Two electrons around a nucleus of mass 1: for which nuclear charges is there provably no bound state?

Electrons 1 and 2 move around a nucleus of mass 1, particle 3, whose charge Z > 0 need not be whole. Masses are in units of the electron's. The distances of 1 and 2 from the nucleus are a and b, and from each other u. ∇ acts on the coordinates of all three, and the centre of mass is at rest. E is the bottom of the spectrum. In units of 1/Z bohr and Z² hartree, with λ = 1/Z,
  H = −∇²/2 + V, with V = −1/a − 1/b + λ/u.
With electron 2 in its lowest orbital and electron 1 far away, the energy is E₀ = −1/4, so E ≤ E₀. The task is to prove that E = E₀, so that nothing lies below this threshold, for as small a λ as possible, and without a basis set. A bisection with variational calculations finds E < E₀ up to λ = 1.08 (computed), so no proof can reach that.

The configurations are |a − b| ≤ u ≤ a + b. The cosines of the triangle's angles at 1, 2 and 3 are c₁ = (a² + u² − b²)/(2au), c₂ = (b² + u² − a²)/(2bu) and c = (a² + b² − u²)/(2ab). If E < E₀, the lowest state is unique and has no nodes, so it is a function of a, b and u that is symmetric in a and b. With Δ = ∇²,
  |∇a|² = 2, |∇b|² = 2, |∇u|² = 2, ∇a·∇b = c, ∇a·∇u = c₁, ∇b·∇u = c₂, Δa = 4/a, Δb = 4/b, Δu = 4/u.

The local energy of φ = exp(−S₀ − S) is
  W = Hφ/φ = V + Δ(S₀ + S)/2 − |∇(S₀ + S)|²/2.
For any state ψ of this form, integration by parts gives ⟨ψ|H − W|ψ⟩ = ∫|∇ψ − ψ∇φ/φ|²/2 ≥ 0, so E ≥ inf W (Barta's inequality), and φ need not be normalizable. Here S must be finite inside the region. It may have cusps, but no kink across a surface, which would add a delta function to W. There is nothing to spare far away, so as a → ∞, φ must decay in b exactly as the orbital does, as exp(−b/2). So fix S₀ = ab/(2(a + b)), which does that for either electron, and allow only terms in S that do not disturb it. Write
  u(W − E₀) = M + λ,
where M does not depend on λ. Then E = E₀ whenever λ ≥ −inf M. M is concave in the coefficients of S, so optimizing them is a convex problem with one constraint for each configuration, and only a few constraints are active. Adding a multiple of f to S changes M at the rate u(Δf/2 − ∇(S₀ + S)·∇f). It can raise the best bound by at most its coefficient times the sum of these rates, weighted by the active constraints' Lagrange multipliers. Limits are for ε → 0⁺. Where M diverges, the constraint is that its leading coefficient is not negative, and the rates are those of that coefficient. The rates use the printed coefficients. Multipliers and optimized values are only computed. The multipliers add up to 1, apart from those where M diverges, and negligible ones are left out. “Proved” means that M ≥ the bound, with its denominators cleared, was verified rigorously for all configurations by Bernstein subdivision. Proved bounds on M are rounded down, and the final limit on Z is rounded to the safe side.

With S = 0,
  M = −u/a − u/b + u/4 + u(2a⁴ + a³b + ab³ − abu² + 2b⁴)/(2ab(a + b)³) − u(2a⁴ + a³b + ab³ − abu² + 2b⁴)/(8(a + b)⁴).
Start with S = α ln(5 + a + b).
With α = 0.9, M ≥ −2.67 is proved, which covers λ ≥ 2.67.
At the optimum, the active constraint is:
  (1) a = 1/ε + 1.33, b = 1.33, u = 1/ε (particle 1 far away, in line on the same side of 3): M → α/266 − 2.67, multiplier 1

Each new term comes from a scan of simple ones, whose constants, like that in the starting S, are sized from a computed bound state of a related system. Every candidate in turn is added, with all the coefficients roughly optimized, and one is picked by how much it narrows the gap to λ = 1.08, with a penalty for a long Δf. The other candidates shown are sampled afterwards, favouring those that gain, but leaving out any that beat it or nearly tie. Pairs of the candidates shown are tried too, though some may be skipped. A pair is kept only if it looks clearly better than those tried that include the term picked and have no tiny coefficient. The search also tries dropping a term that it added earlier, or changing any constant in it. These tries are reported only when they are adopted.

Round 1. About 35 candidates are tried for a term βf, including these:
  f = ab(a² + b² − u²)/(2 + a + b)³.
  f = ab/(10 + a² + b²), Δf = 4a/(b(10 + a² + b²)) + 4b/(a(10 + a² + b²)) + 2c/(10 + a² + b²) − 40ab/(10 + a² + b²)² − 4a²c/(10 + a² + b²)² − 4b²c/(10 + a² + b²)² + 16a³b/(10 + a² + b²)³ + 16ab³/(10 + a² + b²)³ + 16a²b²c/(10 + a² + b²)³.
  f = a²b²/(20 + a + b)⁴, Δf = 12a²/(20 + a + b)⁴ + 12b²/(20 + a + b)⁴ + 8abc/(20 + a + b)⁴ − 16a²b(3 + c)/(20 + a + b)⁵ − 16ab²(3 + c)/(20 + a + b)⁵ + 40a²b²(2 + c)/(20 + a + b)⁶.
  f = 1/(20 + u), Δf = 4/(20 + u)³ − 4/(u(20 + u)²).
  f = 1/(10 + a + b), Δf = −4/(a(10 + a + b)²) − 4/(b(10 + a + b)²) + 4(2 + c)/(10 + a + b)³.
  f = u²/(2 + a + b)², Δf = 12/(2 + a + b)² − 8u²/(a(2 + a + b)³) − 8u²/(b(2 + a + b)³) − 8u(c₁ + c₂)/(2 + a + b)³ + 12u²(2 + c)/(2 + a + b)⁴.
  f = a²b²/(a + b)³, Δf = 12a²/(a + b)³ + 12b²/(a + b)³ + 8abc/(a + b)³ − 12a²b(3 + c)/(a + b)⁴ − 12ab²(3 + c)/(a + b)⁴ + 24a²b²(2 + c)/(a + b)⁵.
With all the coefficients optimized again:
  f | rate at (1) | best β | bound
  ab(a² + b² − u²)/(2 + a + b)³ | 2.7 | 0.15 | −2.43
  ab/(10 + a² + b²) | 0.50 | 1.1 | −2.42
  a²b²/(20 + a + b)⁴ | 0 | no gain (meaning under about 1% of what is left to gain)
  1/(20 + u) | 0 | no gain
  1/(10 + a + b) | 0 | no gain
  u²/(2 + a + b)² | 0.99 | 0.79 | −2.07
  a²b²/(a + b)³ | 3.3 | 0.34 | −2.11
Some of their pairs, including the one that looked best, as βf + γg:
  f | g | best β, γ | bound
  ab/(10 + a² + b²) | a²b²/(a + b)³ | −1.2, 0.44 | −2.02
  1/(20 + u) | 1/(10 + a + b) | −180, −49 | −2.67
  u²/(2 + a + b)² | a²b²/(a + b)³ | 0.52, 0.22 | −1.92
  1/(10 + a + b) | a²b²/(a + b)³ | −45, 0.45 | −1.78
Keep 1/(10 + a + b) and a²b²/(a + b)³, so that S = α ln(5 + a + b) + β/(10 + a + b) + γa²b²/(a + b)³.
With γ = 0.4, β = −40 and α = 0.1, M ≥ −1.8 is proved, which covers λ ≥ 1.8.
At the optimum, the active constraints are:
  (1) a = 15.95, b = 1.95, u = 14 (in line on the same side of 3): multiplier 0.56
  (2) a = 2.4, b = 2.4, u = 4.8 (in line on opposite sides of 3): multiplier 0.44
  (3) a = 1/ε + ε, b = ε, u = 1/ε (particle 2 at 3, particle 1 far away, in line on the same side of 3): εM → 2α, multiplier 0.029
Constraint (2) lies on a = 0.5u, b = 0.5u, where
  M = −γ/4 − 15/4 + (15 − γ)u/64 − 8β/(10 + u)² + βu/(4(10 + u)²) + 2βu/(10 + u)³ + 8α/(5 + u) − αu/(4(5 + u)) − αu/(5 + u)² − u(γ/32 − β/(2(10 + u)²) + α/(2(5 + u)))² − 3u(γ/16 − β/(10 + u)² + α/(5 + u))²/4.

Round 2. About 30 candidates are tried for a term δf, including these:
  f = u²/(10 + a + b)², Δf = 12/(10 + a + b)² − 8u²/(a(10 + a + b)³) − 8u²/(b(10 + a + b)³) − 8u(c₁ + c₂)/(10 + a + b)³ + 12u²(2 + c)/(10 + a + b)⁴.
  f = (a² + b² − u²)/(20 + a + b)³, Δf = 12(400ab − 40a³ − 20a²b − 20ab² + 40au² − 40b³ + 40bu² − a⁴ − 2a²b² − b⁴ + u⁴)/(ab(20 + a + b)⁵).
  f = ab/(2 + a + b)³, Δf = 4a/(b(2 + a + b)³) + 4b/(a(2 + a + b)³) + 2c/(2 + a + b)³ − 6a(4 + c)/(2 + a + b)⁴ − 6b(4 + c)/(2 + a + b)⁴ + 24ab(2 + c)/(2 + a + b)⁵.
  f = (a² + b² − u²)/(10 + a + b)², Δf = 12/(10 + a + b)² − 8(a² + b² − u²)/(a(10 + a + b)³) − 8(a² + b² − u²)/(b(10 + a + b)³) − 8a(2 + c)/(10 + a + b)³ − 8b(2 + c)/(10 + a + b)³ + 8u(c₁ + c₂)/(10 + a + b)³ + 12(2 + c)(a² + b² − u²)/(10 + a + b)⁴.
  f = ab/(10 + a² + b²).
  f = 1/(2 + a + b), Δf = −4/(a(2 + a + b)²) − 4/(b(2 + a + b)²) + 4(2 + c)/(2 + a + b)³.
With all the coefficients optimized again:
  f | rates at (1), (2), (3) | weighted sum | best δ | bound
  u²/(10 + a + b)² | 0.56, −0.12, −4 | 0.14 | 0.62 | −1.72
  (a² + b² − u²)/(20 + a + b)³ | −0.0090, 0.0036, 0 | −0.0035 | −39 | −1.70
  ab/(2 + a + b)³ | −0.0062, −0.027, 0 | −0.015 | −8.8 | −1.64
  (a² + b² − u²)/(10 + a + b)² | −0.62, 0.26, 0 | −0.23 | −0.35 | −1.73
  ab/(10 + a² + b²) | −0.067, −0.33, 2 | −0.12 | −0.37 | −1.74
  1/(2 + a + b) | 0.030, −0.071, 0 | −0.014 | −3.9 | −1.75
Keep ab/(2 + a + b)³, so that S = α ln(5 + a + b) + β/(10 + a + b) + γa²b²/(a + b)³ + δab/(2 + a + b)³.
With δ = −8.8, γ = 0.5, β = −40 and α = 0.04, M ≥ −1.66 is proved, which covers λ ≥ 1.66.
At the optimum, the active constraints are:
  (1) a = 15.95, b = 1.95, u = 14 (in line on the same side of 3): multiplier 0.63
  (2) a = 2.7, b = 2.7, u = 5.4 (in line on opposite sides of 3): multiplier 0.37
  (3) a = 1.4 + ε, b = ε, u = 1.4 (particle 2 at 3, in line on the same side of 3): εM → 7α/16 − 70β/3249 + 490δ/4913, multiplier 0.13
  (4) a = 1/ε² + 1/ε, b = 1/ε, u = 1/ε² (both far away, in line on the same side of 3): εM → 1 − 2γ, multiplier 0.039
  (5) a = 1/ε + ε, b = ε, u = 1/ε (particle 2 at 3, particle 1 far away, in line on the same side of 3): εM → 2α, multiplier 0.032

Round 3. About 30 candidates are tried for a term ηf, including these:
  f = 1/(2 + a + b).
  f = u²/(10 + a + b)².
  f = ab(a² + b² − u²)/(20 + a + b)³.
  f = ab/(100 + a² + b²).
With all the coefficients optimized again:
  f | rates at (1), (2), (3), (4), (5) | weighted sum | best η | bound
  1/(2 + a + b) | 0.030, −0.054, −0.24, 0, 0 | −0.032 | −5.6 | −1.57
  u²/(10 + a + b)² | 0.56, −0.14, −0.0074, 0, −4 | 0.17 | 0.54 | −1.59
  ab(a² + b² − u²)/(20 + a + b)³ | −0.064, 0.017, 0, −4, 0 | −0.19 | no gain
  ab/(100 + a² + b²) | −0.052, 0.021, 0.038, 0, 2 | 0.044 | 0.82 | −1.62
Keep 1/(2 + a + b), so that S = α ln(5 + a + b) + β/(10 + a + b) + γa²b²/(a + b)³ + δab/(2 + a + b)³ + η/(2 + a + b).
With η = −6, δ = −15, γ = 0.5, β = −20 and α = 0.1, M ≥ −1.58 is proved, which covers λ ≥ 1.58.
At the optimum, the active constraints are:
  (1) a = 3, b = 2.99, u = 5.15 (119° apart as seen from 3): multiplier 0.62
  (2) a = 12.84, b = 1.64, u = 11.2 (in line on the same side of 3): multiplier 0.38
  (3) a = 4 + ε, b = ε, u = 4 (particle 2 at 3, in line on the same side of 3): εM → 8α/9 − 2β/49 + 4δ/27 − 2η/9, multiplier 0.072

Round 4. The term 1/(10 + a + b) now adds little, as the others alone can reach −1.57.
Drop it, so that S = α ln(5 + a + b) + γa²b²/(a + b)³ + δab/(2 + a + b)³ + η/(2 + a + b).
With η = −8, δ = −15, γ = 0.46 and α = 0.6, M ≥ −1.59 is proved, which covers λ ≥ 1.59.
At the optimum, the active constraints are:
  (1) a = 2.98, b = 2.87, u = 4.98 (117° apart as seen from 3): multiplier 0.63
  (2) a = 14.85, b = 1.65, u = 13.2 (in line on the same side of 3): multiplier 0.36
  (3) a = 1/ε + 4.8, b = 4.8, u = 1/ε (particle 1 far away, in line on the same side of 3): M → −13α/12 − 3.6γ + 0.8, multiplier 0.01
  (4) a = 5.2 + ε, b = ε, u = 5.2 (particle 2 at 3, in line on the same side of 3): εM → 52α/51 + 845δ/5832 − 65η/324, multiplier 0.072

Round 5. About 30 candidates are tried for a term βf, including these:
  f = ab(a² + b² − u²)/(2 + a + b)³.
  f = u²/(10 + a + b)².
  f = ab/(2 + a + b)², Δf = 4a/(b(2 + a + b)²) + 4b/(a(2 + a + b)²) + 2c/(2 + a + b)² − 4a(4 + c)/(2 + a + b)³ − 4b(4 + c)/(2 + a + b)³ + 12ab(2 + c)/(2 + a + b)⁴.
  f = (a² + b² − u²)/(20 + a + b)³.
  f = 1/(2 + u), Δf = 4/(2 + u)³ − 4/(u(2 + u)²).
With all the coefficients optimized again:
  f | rates at (1), (2), (3), (4) | weighted sum | best β | bound
  ab(a² + b² − u²)/(2 + a + b)³ | 0.60, −0.30, −11, 0 | 0.16 | no gain
  u²/(10 + a + b)² | −0.040, 0.49, 3.2, −0.16 | 0.17 | 0.49 | −1.51
  ab/(2 + a + b)² | −0.102, −0.0219, −0.583, 1.04 | −0.0031 | no gain
  (a² + b² − u²)/(20 + a + b)³ | 0.0016, −0.0089, 0, 0 | −0.0022 | −16 | −1.55
  1/(2 + u) | 0.049, −0.026, 0, 0 | 0.022 | 1.1 | −1.56
Keep u²/(10 + a + b)², so that S = α ln(5 + a + b) + γa²b²/(a + b)³ + δab/(2 + a + b)³ + η/(2 + a + b) + βu²/(10 + a + b)².
With β = 0.5, η = −5, δ = −15, γ = 0.43 and α = 1.33, M ≥ −1.53 is proved, which covers λ ≥ 1.53.
The search went further, but those steps are left out, as each gained little or was not proved.

In all, S = 1.33 ln(5 + a + b) + 0.43a²b²/(a + b)³ − 15ab/(2 + a + b)³ − 5/(2 + a + b) + 0.5u²/(10 + a + b)²
proves that no such state lies below the threshold if Z ≤ 0.653.